Density-matrix bounds for difluoramine (NHF₂) along its umbrella motion at N, (6e, 6o)

The model geometry is Cs, with these bond lengths in Å: each N–F 1.37; N–H 1.03. Angles: F1–N–F2 104°, H–N–F1 101°. The three bonds of N make equal angles θ with a plane through it, and are tilted rigidly, at fixed azimuths, to θ = 0°, 10°, 15°, 20°, 25°, 30° and 40°. At each point H is the Coulomb Hamiltonian of 6 electrons in the 6 natural orbitals of a ¹A′ CASSCF/cc-pVDZ solution, with 10 inner orbitals (6 a′, 4 a″) kept full. This finite model is defined by its integrals in double precision, and its lower bounds say nothing about the continuum.

Orbitals at 25° (Cs labels; main atomic weights):
1 (a′): σ(N–H); N 2p 56%, H 1s 33%
2 (a′): σ(N–F); F 2p 58%, N 2p 37%
3 (a″): σ(N–F); F 2p 68%, N 2p 31%
4 (a′): σ*(N–F); N 2p 36%, F 2p 36%
5 (a″): σ*(N–F); N 2p 59%, F 2p 29%
6 (a′): σ*(N–H); H 1s 56%, N 2p 28%

E(θ) is H's lowest singlet eigenvalue, in millihartree (mEh) from −253.758 hartree. The correlation energy will mean its depth below the restricted Hartree–Fock solution of H that is reached from Φ, the closed-shell determinant of these orbitals with most weight in that state. How do the lower bounds hold up along this path, and do MP2 or coupled cluster fall below them?

Energy bounds are rounded outwards (lower ones down, upper ones up), and MP2, CCSD and CCSD(T) energies towards E. The bounds' gaps, and the percentages that follow, come from the printed numbers.

⟨H⟩ is linear in the one- and two-electron density matrices (the moments), so its minimum under conditions that every state obeys is a lower bound, here certified in interval arithmetic. The minimizing moments are called the optimum. With annihilators a, occupations n = a†a and their total N, ⟨B†B⟩ ≥ 0 for any linear combination B of monomials aa (D), a†a† (Q) or a†a (G). For aaa (T1) or a†aa (T2), the three-electron terms cancel in ⟨B†B + BB†⟩ ≥ 0. The moments are spin-invariant, and obey the sum rules ⟨X(N − 6)⟩ = ⟨XS_z⟩ = 0 for X = 1 or a†a.

Full CI gives the trial state Ψ (¹A′), which is numerically exact, so the gaps below are the lower bounds' own slack.
θ | natural occupations | weight of Φ | correlation energy | E ≤
0° | 1.98 1.96 1.95 0.05 0.03 0.02 | 0.95 | 97.8 | −30.010
10° | 1.98 1.96 1.96 0.06 0.03 0.02 | 0.95 | 102 | −56.863
15° | 1.98 1.96 1.96 0.05 0.04 0.02 | 0.95 | 103 | −77.378
20° | 1.98 1.96 1.96 0.05 0.04 0.02 | 0.95 | 103 | −94.298
25° | 1.98 1.96 1.96 0.05 0.04 0.02 | 0.95 | 103 | −103.236
30° | 1.98 1.96 1.96 0.05 0.04 0.02 | 0.95 | 104 | −100.397
40° | 1.97 1.96 1.95 0.05 0.05 0.03 | 0.94 | 108 | −40.366

Lower bounds, with each gap as a share of the correlation energy:
θ | DQ | DQG | DQG+T1 | DQG+T1+T2
0° | −222.1 (196%) | −39.44 (9.6%) | −31.348 (1.4%) | −30.151 (0.14%)
10° | −288 (227%) | −62.52 (5.5%) | −58.195 (1.3%) | −56.997 (0.13%)
15° | −309 (225%) | −82.79 (5.3%) | −78.679 (1.3%) | −77.511 (0.13%)
20° | −328 (227%) | −99.59 (5.1%) | −95.563 (1.2%) | −94.432 (0.13%)
25° | −341 (231%) | −108.53 (5.1%) | −104.487 (1.2%) | −103.373 (0.13%)
30° | −347 (237%) | −105.80 (5.2%) | −101.674 (1.2%) | −100.540 (0.14%)
40° | −319 (258%) | −46.12 (5.3%) | −41.857 (1.4%) | −40.545 (0.17%)
mean seconds | 0.04 | 0.07 | 0.1 | 0.5

Next is the DQG optimum, uncertified. An eigenvalue is the least value of a condition's mean square over B with coefficients of norm 1 (– if above −10⁻⁵).
θ | DQG gap | largest difference from Ψ's occupations | T1 eigenvalue | T2 eigenvalue | gap closed by T1
0° | 9.43 | 0.0052 | −0.0078 | −0.011 | 86%
10° | 5.657 | 0.0037 | −0.0043 | −0.0065 | 76%
15° | 5.412 | 0.0037 | −0.0044 | −0.0061 | 76%
20° | 5.292 | 0.0038 | −0.0044 | −0.0056 | 76%
25° | 5.294 | 0.0041 | −0.0042 | −0.0060 | 76%
30° | 5.403 | 0.0044 | −0.0040 | −0.0062 | 76%
40° | 5.754 | 0.0043 | −0.0039 | −0.0063 | 74%

At 0°, where the DQG gap is largest in mEh, Ψ has the leading weights |222000⟩ 0.949, |211110⟩ 0.017, |202200⟩ 0.0080 (digits are occupations of that point's natural orbitals, in order). The DQG optimum violates T2, for example on orbitals 1 [σ(N–H)], 2 [σ(N–F, N–H)], 3 [σ(N–F)], 4, 5 [σ*(N–F)] and 6 [σ*(N–H)]. Take B₁ = a†₆↓a₃↑a₁↑, B₂ = a†₂↓a₄↑a₃↑ and B₃ = a†₃↓a₅↑a₃↑ (braces are anticommutators).
rounded mean of | Ψ | DQG
{B₁†, B₁} = n₁↑n₃↑(1−n₆↓) + (1−n₁↑)(1−n₃↑)n₆↓ = n₆↓ + n₁↑n₃↑ − n₁↑n₆↓ − n₃↑n₆↓ | 0.9671 | 0.9748
{B₂†, B₂} = (1−n₂↓)n₃↑n₄↑ + n₂↓(1−n₃↑)(1−n₄↑) | 0.0145 | 0.0142
{B₃†, B₃} = n₃↑(1−n₃↓)n₅↑ + (1−n₃↑)n₃↓(1−n₅↑) | 0.0075 | 0.0058
{B₁†, B₂} = [n₃↑ + (1−n₃↑)]a†₁↑a†₂↓a₆↓a₄↑ = a†₁↑a†₂↓a₆↓a₄↑ | −0.0137 | −0.0400
{B₁†, B₃} = [n₃↑ + (1−n₃↑)]a†₁↑a†₃↓a₆↓a₅↑ = a†₁↑a†₃↓a₆↓a₅↑ | −0.0075 | −0.0338
{B₂†, B₃} = −[n₃↑ + (1−n₃↑)]a†₃↓a†₄↑a₅↑a₂↓ = −a†₃↓a†₄↑a₅↑a₂↓ | −0.0097 | −0.0099
For B = B₁ + 7B₂ + 10B₃, the last column gives ⟨B†B + BB†⟩ = 0.9748 + 49×0.0142 + 100×0.0058 − 14×0.0400 − 20×0.0338 − 140×0.0099 = −0.3714, against 0.7278 in Ψ. Alone, this 3×3 block gives E ≥ −38.88, closing 5.9% of the gap.

That optimum also violates T1, for example on orbitals 1 [σ(N–H)], 5 [σ*(N–F)] and 6 [σ*(N–H)]. For B = a₆↑a₅↑a₁↓, {B†, B} = n₁↓n₅↑n₆↑ + (1−n₁↓)(1−n₅↑)(1−n₆↑) = 1 − n₁↓ − n₅↑ − n₆↑ + n₁↓n₅↑ + n₁↓n₆↑ + n₅↑n₆↑ has the mean 0.001 in Ψ, but −0.002 in that optimum. Alone, this inequality gives E ≥ −39.16, closing 3.0% of the gap.

At 25°, Ψ has the leading weights |222000⟩ 0.946, |211110⟩ 0.018, |202200⟩ 0.0082. The DQG optimum violates T1, for example on orbitals 3 [σ(N–F)] and 4, 5 [σ*(N–F)]. Take B₁ = a₄↓a₄↑a₃↑ and B₂ = a₅↓a₅↑a₃↑.
rounded mean of | Ψ | DQG
{B₁†, B₁} = n₃↑n₄↑n₄↓ + (1−n₃↑)(1−n₄↑)(1−n₄↓) = 1 − n₃↑ − n₄↑ − n₄↓ + n₃↑n₄↑ + n₃↑n₄↓ + n₄↑n₄↓ | 0.0161 | 0.0187
{B₂†, B₂} = n₃↑n₅↑n₅↓ + (1−n₃↑)(1−n₅↑)(1−n₅↓) | 0.0066 | 0.0050
{B₁†, B₂} = [n₃↑ + (1−n₃↑)]a†₄↑a†₄↓a₅↓a₅↑ = a†₄↑a†₄↓a₅↓a₅↑ | 0.0095 | 0.0115
In the last column the cross term's size exceeds the Cauchy–Schwarz limit √(0.0187×0.0050) = 0.0097. For B = B₁ − 2B₂, ⟨B†B + BB†⟩ = 0.0187 + 4×0.0050 − 4×0.0115 = −0.0073, against 0.0045 in Ψ. Alone, this 2×2 block gives E ≥ −108.41, closing 2.3% of the gap.

That optimum also violates T2, for example on orbitals 2, 3 [σ(N–F)] and 4, 5 [σ*(N–F)]. Take B₁ = a†₂↓a₄↑a₃↑ and B₂ = a†₃↓a₅↑a₃↑.
rounded mean of | Ψ | DQG
{B₁†, B₁} = (1−n₂↓)n₃↑n₄↑ + n₂↓(1−n₃↑)(1−n₄↑) = n₂↓ − n₂↓n₃↑ − n₂↓n₄↑ + n₃↑n₄↑ | 0.0159 | 0.0189
{B₂†, B₂} = n₃↑(1−n₃↓)n₅↑ + (1−n₃↑)n₃↓(1−n₅↑) | 0.0080 | 0.0059
{B₁†, B₂} = −[n₃↑ + (1−n₃↑)]a†₃↓a†₄↑a₅↑a₂↓ = −a†₃↓a†₄↑a₅↑a₂↓ | −0.0107 | −0.0123
In the last column the cross term's size exceeds the Cauchy–Schwarz limit √(0.0189×0.0059) = 0.0106. For B = B₁ + 2B₂, ⟨B†B + BB†⟩ = 0.0189 + 4×0.0059 − 4×0.0123 = −0.0067, against 0.0051 in Ψ. Alone, this 2×2 block gives E ≥ −108.45, closing 1.5% of the gap.

At 40°, Ψ has the leading weights |222000⟩ 0.942, |211110⟩ 0.019, |220020⟩ 0.0085. The DQG optimum violates T1, for example on orbitals 3 [σ(N–F)] and 4, 5 [σ*(N–F)]. Take B₁ = a₄↓a₄↑a₃↑ and B₂ = a₅↓a₅↑a₃↑.
rounded mean of | Ψ | DQG
{B₁†, B₁} = n₃↑n₄↑n₄↓ + (1−n₃↑)(1−n₄↑)(1−n₄↓) = 1 − n₃↑ − n₄↑ − n₄↓ + n₃↑n₄↑ + n₃↑n₄↓ + n₄↑n₄↓ | 0.0177 | 0.0221
{B₂†, B₂} = n₃↑n₅↑n₅↓ + (1−n₃↑)(1−n₅↑)(1−n₅↓) | 0.0065 | 0.0057
{B₁†, B₂} = [n₃↑ + (1−n₃↑)]a†₄↑a†₄↓a₅↓a₅↑ = a†₄↑a†₄↓a₅↓a₅↑ | 0.0101 | 0.0135
In the last column the cross term's size exceeds the Cauchy–Schwarz limit √(0.0221×0.0057) = 0.0112. For B = B₁ − 2B₂, ⟨B†B + BB†⟩ = 0.0221 + 4×0.0057 − 4×0.0135 = −0.0091, against 0.0033 in Ψ. Alone, this 2×2 block, the better of two tried, gives E ≥ −45.98, closing 2.4% of the gap.

MP2, CCSD (iterated from the CISD amplitudes) and CCSD(T) are floating-point values for the same H, on the restricted Hartree–Fock solution that Φ relaxes to.
θ | HOMO–LUMO gap (hartree) | MP2 | CCSD | CCSD(T)
0° | 1.07 | −1.7 | −29.26 | −29.80
10° | 1.08 | −28.4 | −56.16 | −56.670
15° | 1.11 | −48.8 | −76.73 | −77.204
20° | 1.15 | −65.9 | −93.67 | −94.146
25° | 1.17 | −75.1 | −102.61 | −103.095
30° | 1.18 | −72.3 | −99.75 | −100.256
40° | 1.10 | −12.2 | −39.57 | −40.187
All the values shown lie above the upper bounds, and so above E.

One point's lower bound and another's upper bound enclose E(0°) − E(25°), which the trial energies put at 73.226.
conditions | at least | at most | width over that
DQG | −39.44 − (−103.236) = 63.796 | −30.010 − (−108.53) = 78.52 | 20%
DQG+T1 | −31.348 − (−103.236) = 71.888 | −30.010 − (−104.487) = 74.477 | 3.5%
DQG+T1+T2 | −30.151 − (−103.236) = 73.085 | −30.010 − (−103.373) = 73.363 | 0.38%
DQG+T1 proves that 25° is the lowest of these points in this orbital space, whereas DQG cannot rule out 30°.